Elementary eigenfunctions of Al¹²⁺ beside an antiproton at E = −2

An electron in ℝ³ has H = −½Δ − 13/r_A + 1/r_B in atomic units, with A and B fixed R apart. In ξ = (r_A+r_B)/R and η = (r_B−r_A)/R, some eigenfunctions are an exponential times a polynomial. At which distances does that happen for axial angular momentum 3 and energy −2? Which levels are these, and what bounds follow at other R?

Bounds are rounded outwards (lower ones down, upper ones up). Slacks come from the printed bounds.

Put p = R and ψ = (x+iy)³f(ξ)g(η), with AB along z. Then 2r_Ar_B(H + 2) acts on fg as X + Y, where
X = −(ξ²−1)∂² − 8ξ∂ + p²(ξ²−1) − 12pξ and Y = −(1−η²)∂² + 8η∂ + p²(1−η²) − 14pη,
the last coefficients being R times the charges' sum 12 and difference 14. A solution needs Xf = αf and Yg = −αg. With s = ξ − 1, X acts as follows on the powers of s that multiply e^(−ps):
1 → −4p − 4ps,
s → −8 − 8s − 2ps²,
s² → −20s + (4p − 18)s².
So it keeps polynomials of degree 2. In w = −η − 1, −Y has the same form, and keeps those of degree 3:
1 → −6p − 6pw,
w → −8 + (−2p − 8)w − 4pw²,
w² → −20w + (2p − 18)w² − 2pw³,
w³ → −36w² + (6p − 30)w³.

The leading minors of α minus the first tridiagonal matrix are
α + 4p,
α² + 4pα + 8α,
α³ + 26α² − 16p²α + 144α − 160p².
The leading minors of α minus the second tridiagonal matrix are
α + 6p,
α² + 8pα + 8α + 12p²,
α³ + 6pα² + 26α² − 4p²α + 48pα + 144α − 24p³ − 264p²,
α⁴ + 56α³ − 40p²α² + 924α² − 1248p²α + 4320α + 144p⁴ − 7920p².
Eliminating α, the two determinants share a root, for p ≠ 0, exactly when 2025p⁶ + 8541p⁴ − 3809p² − 7605 = 0. That has one positive root. The zeros of f on ξ > 1 and of g on |η| < 1 then say which level it is, by Sturm's theorem, and it is named after its united-atom limit.

p ≈ 1.021, R₀ in [1.021, 1.0211], α ≈ −18.72: f ≈ (ξ+0.49)(ξ−0.14)e^(−pξ) has no node and g ≈ (η+5.93)(η+0.10)(η−0.51)e^(pη) has 2 nodes, so this is 6hφ.

By the virial theorem the product RE falls along a level as R grows. So (−2)R₀/R is a lower bound at every R < R₀, and an upper bound at every R > R₀. Here it is beside enclosures from long Laguerre and Legendre series with proved tails, the slack being its distance from their nearer end:
level | R | bound | enclosure | slack/(−E)
6hφ | 1 | E ≥ −2.043 | [−2.000, −1.999] | 2.2%
6hφ | 1.1 | E ≤ −1.856 | [−2.001, −2.000] | 7.2%